Bounds on the strength of the ¹A₁ → ¹B₂ line of heptafulvene

Heptafulvene, C₈H₈, is the planar ring C(CH₂)–CH–CH–CH–CH–CH–CH, numbered 1 to 7 in that order, with C8 on C1. The ring atoms lie on a circle in the yz plane, with z pointing from its centre to C1 and numbers increasing from +z towards +y, and outside bonds are radial (120° angles within substituents). Its bonds, and their symmetric copies, are C1–C2 = 1.47, C2–C3 = 1.36, C3–C4 = 1.45, C4–C5 = 1.36, C1–C8 = 1.37 and C–H = 1.09 Å. Ĥ is the Coulomb Hamiltonian of 8 π electrons (48 more are frozen) in 8 orbitals: π₁² π₂² π₃² π₄² of Hartree–Fock (RHF) in cc-pVDZ, and the 4 virtual π combinations closest to the STO-3G space. Its rounded integrals define a finite-basis problem, not the continuum one. Energies are in mEh, with totals counted from E(RHF) = −307.557 Eh. The Fock levels are π₁ −496 (17% on C1), π₂ −404 (25% on C1), π₃ −386 (26% each on C3 and C6), π₄ −257 (30% on C8), π₅ 162 (22% each on C2 and C7), π₆ 204 (34% on C8), π₇ 416 (27% each on C4 and C5) and π₈ 430 (34% on C1). Percentages are uncertified weights of orbitals on atoms and, below, of vectors in excitations i → a of the RHF determinant (only the largest are listed). The active orbitals are then relaxed to minimize the mean energy of the two states below (CASSCF), and keep their names.

ψ₀ is the lowest of 900 ¹A₁ states and ψ₁ the lowest of 864 ¹B₂ states (in C₂v), ω above it. Bound T = |⟨ψ₁|Σy|ψ₀⟩|, with the sum over electrons, in bohr, and this component's oscillator strength f = ⅔ωT² (ω in Eh), given sharp floors under the next level of each symmetry. The trial pairs φ₀, φ₁ start from the determinant with RHF's occupations and its best combination of single excitations (rank 0/1), and are improved by the Ritz method in their Krylov spaces. Bounds are rounded outwards. Widths are taken from the printed bounds; other table entries, intermediate steps and diagnostics use unrounded values.

As an exception, the bounds on f come from the printed ones on T and ω. The sines s₀ and s₁ and the margin e are rounded up, and the percentage after “at least” down.

ψ₁ is 50% π₄ → π₅, 19% π₄² → π₅ π₆ and 6.3% π₂ π₄ → π₅ π₆. The second levels, rounded down and proved by untimed Cholesky factorizations, are β = 83 for ¹A₁ (30% π₄² → π₅²) and 120 for ¹B₂ (15% π₄ → π₅). Filling the highest eigenvalues of y in these orbitals, 3.07, 2.53, 1.32 and 0, with 8 electrons gives ‖Σy‖ ≤ 13.9.

A trial state with mean energy E and spread σ is within an angle tan θ ≤ σ/(β − E) of its target; call the resulting sines s₀ and s₁. Let t = |⟨φ₁|Σy|φ₀⟩|, and let Δ_j = √(‖Σy φ_j‖² − t²) be the size of whatever else the operator makes of φ_j. Splitting each ψ along and across its φ, Cauchy–Schwarz puts T within e = s₁Δ₀ + s₀Δ₁ + s₀s₁‖Σy‖ of t cos θ₀ cos θ₁.

At Krylov 16, tan θ₀ ≤ 0.1448/(83 + 107.2011) and tan θ₁ ≤ 2.362/(120 − 28.2944), so s₀ = 0.000762 and s₁ = 0.0258. There t = 0.1874, Δ₀ = 2.06 (43% π₂ → π₅ and 18% π₄ → π₇) and Δ₁ = 2.53 (16% π₃ π₄ → π₅ π₆ and 13% π₃ → π₅). So e = 0.0258×2.06 + 0.000762×2.53 + 0.000762×0.0258×13.9 ≈ 0.0554, and T lies between 0.9997×0.1874 − e and 0.1874 + e, in [0.13, 0.25]. Temple's corrections σ²/(β − E) are 0.000110 and 0.0608, which put ω in [135.434, 135.496] about E₁ − E₀ = 135.4955.
trial pair | dimensions | ms | t | Δ₀ | Δ₁ | s₀ | s₁ | T | ω | f
rank 0/1 | 1/8 | 0.3 | 0.7273 | 2.53 | 3.10 | no bound, as E > β | – | – | – | –
Krylov 2 | 2/2 | 3 | 0.6357 | 2.17 | 2.87 | 0.609 | 0.945 | [0, 13] | [−147, 267] | ≤ 31
Krylov 4 | 4/4 | 5 | 0.4991 | 2.03 | 2.74 | 0.214 | 0.815 | [0, 5.2] | [26, 168] | [0, 3.1]
Krylov 6 | 6/6 | 7 | 0.3451 | 2.05 | 2.63 | 0.0918 | 0.610 | [0, 2.7] | [92, 144] | [0, 0.70]
Krylov 8 | 8/8 | 8 | 0.2467 | 2.06 | 2.59 | 0.0335 | 0.325 | [0, 1.2] | [126, 138] | [0, 0.14]
Krylov 12 | 12/12 | 12 | 0.1949 | 2.06 | 2.54 | 0.00537 | 0.0852 | [0, 0.40] | [134.95, 135.63] | [0, 0.015]
Krylov 16 | 16/16 | 15 | 0.1874 | 2.06 | 2.53 | 0.000762 | 0.0258 | [0.13, 0.25] | [135.434, 135.496] | [0.0015, 0.0057]
Krylov 24 | 24/24 | 22 | 0.1893 | 2.06 | 2.53 | 1.20×10⁻⁵ | 0.000913 | [0.1873, 0.1912] | [135.486, 135.487] | [0.00316, 0.00331]

At Krylov 24, 98% of e comes from the upper state's angle alone; the upper state is 92 below its β, and the lower one 190. T's interval, of first order in the errors, is 2.1% of its middle wide, while ω's, of second order, is 0.00074%. This space has no diffuse or outer correlating orbitals, so the real line can lie far from the model's. The starting pair gives f = 0.0500, at least 1410% too high.